Grand potential of free fermions on a three-dimensional net with coordination 2, 3, 4 and 6 at T = 1

The infinite net has sites A to E in each cell (r₁,r₂,r₃). The bonds are A–A(0,0,1), A–B, B–B(0,0,1), B–C, B–D, B–E(0,−1,0), C–E(−1,0,0), D–D(0,0,1), D–E and their translates, where a bare letter means cell 0. Spinless fermions hop with the one-particle matrix h, whose elements are −1 on every bond, with site energies −1 on A, B, C, E and 1 on D measured from the chemical potential. With Boltzmann's constant 1, bound W = −3/10 − T ln 2 − Ω, where Ω is the grand potential per site.

Bounds are rounded outwards (lower ones down, upper ones up), and the gaps between them come from the printed numbers.

Over h's eigenvalues ε, Ω = ⟨ε⟩/2 − T⟨ln 2cosh(ε/2T)⟩. So W is the mean of g(x) = ln cosh((1/2)√x) over the spectrum of x = h². As a sum of T ln(1 + x/ν²) over Matsubara frequencies ν, g has derivatives of alternating sign. The absolute entries of h map the site weights (2, 5, 2, 4, 3) to (11, 26, 10, 20, 14), at most 11/2 times as much, so x ≤ 121/4.

Summing the squares in a row of hᵏ gives the diagonal of h²ᵏ.
At A, h²: 4×1² = 4; h⁴: 4² + 5×2² + 5×1² = 41; h⁶: 13² + 10² + 2×9² + 2×6² + 8×3² + 4×2² + 7×1² = 598.
At B, h²: 7×1² = 7; h⁴: 7² + 9×2² + 10×1² = 95; h⁶: 17² + 2×16² + 13² + 12² + 11² + 10² + 2×6² + 12×3² + 4×2² + 18×1² = 1549.
At C, h²: 3×1² = 3; h⁴: 3² + 2×2² + 7×1² = 24; h⁶: 10² + 2×7² + 5×3² + 4×2² + 19×1² = 278.
At D, h²: 5×1² = 5; h⁴: 5² + 4×2² + 9×1² = 50; h⁶: 12² + 2×11² + 9² + 7² + 6×3² + 6×2² + 20×1² = 614.
At E, h²: 4×1² = 4; h⁴: 4² + 2×2² + 9×1² = 33; h⁶: 11² + 8² + 2×7² + 5×3² + 8×2² + 20×1² = 380.

For k = 0, 1, …, the moments mₖ = ⟨xᵏ⟩ begin 1, 23/5, 243/5, 3419/5, 55523/5, 976703/5, 18036747/5, 343904157/5. The means of (121/4 − x)xᵏ begin 513/20, 1811/20, 15727/20, 191607/20, 2811471/20, 9206815/4.

A Gauss, Radau or Lobatto rule replaces the spectrum by a few weighted nodes with the same moments up to order K, fixing none, one or both ends of x's range as nodes. The others are the roots of a polynomial that is orthogonal under the weight which vanishes at those ends. The rule integrates a Hermite interpolant of g, whose remainder has one sign, so rules with a node at 0 give lower bounds and the others upper bounds.
K = 1: Lobatto gives (513/605) g(0) + (92/605) g(121/4), so W ≥ 0.313.
   Gauss gives g(23/5), so W ≤ 0.490.
K = 2: Radau gives (686/1215) g(0) + (529/1215) g(243/23), so W ≥ 0.422.
   Radau gives 0.9600 g(1811/513) + 0.04004 g(121/4) ≈ 0.373 + 0.083, so W ≤ 0.456.
K = 3: Lobatto gives 0.5032 g(0) + 0.4835 g(8.684) + 0.01326 g(121/4) ≈ 0 + 0.4020 + 0.0273, so W ≥ 0.4293.
   Gauss, from the roots of 343x² − 5753x + 9794, gives 0.79290 g(1.9229) + 0.2071 g(14.85) ≈ 0.17702 + 0.25983, so W ≤ 0.4369.
K = 4: Radau, from the roots of 4897x² − 111553x + 450632, gives 0.3894 g(0) + 0.4970 g(5.249) + 0.1136 g(17.53) ≈ 0 + 0.2727 + 0.1608, so W ≥ 0.4335.
   Radau, from the roots of 2394115x² − 34906397x + 49830874, gives 0.74375 g(1.6040) + 0.25151 g(12.976) + 0.004740 g(121/4) ≈ 0.14011 + 0.28543 + 0.00977, so W ≤ 0.4354.
K = 5: Lobatto, from the roots of x² − 20.85224x + 75.28226, gives 0.3641 g(0) + 0.495375 g(4.64497) + 0.1389877 g(16.20727) + 0.0015335 g(121/4) ≈ 0 + 0.244767 + 0.185890 + 0.003160, so W ≥ 0.43381.
   Gauss, from the roots of 438706x³ − 12267749x² + 78512941x − 64934090, gives 0.60529 g(0.96855) + 0.31858 g(8.0787) + 0.076127 g(18.916) ≈ 0.07050 + 0.24998 + 0.11376, so W ≤ 0.43424.

Gaps are relative to the last row's midpoint, W ≈ 0.434, and K = 9 is skipped.
K | W ≥ | W ≤ | gap/W
6 | 0.43404 | 0.43416 | 0.028%
7 | 0.434068 | 0.434096 | 0.0065%
8 | 0.4340842 | 0.4340911 | 0.0016%
10 | 0.43408655 | 0.43408706 | 0.00012%
11 | 0.43408664 | 0.43408679 | 3.5×10⁻⁵%
These rules and 14 exact moments took 0.8 s. The high-temperature series begins 23/40 − 81/320 + 3419/14400 − 943891/3225600 ≈ 0.2667. At K = 8, knowing only x ≤ 121/2 gives W ≤ 0.4340931, and having no ceiling W ≤ 0.4340957, which multiply the gap by 1.3 and 1.7.

The derivatives of ½√x tanh(√x/2T) and of √x alternate too. At K = 11, the first gives the energy −0.9989027 ≤ ⟨H − μN⟩ ≤ −0.9989008 per site, hence for the entropy s = (⟨H − μN⟩ − Ω)/T, 0.4283311 ≤ s ≤ 0.4283332. The second gives −1.194 ≤ Ω ≤ −1.164 at T = 0.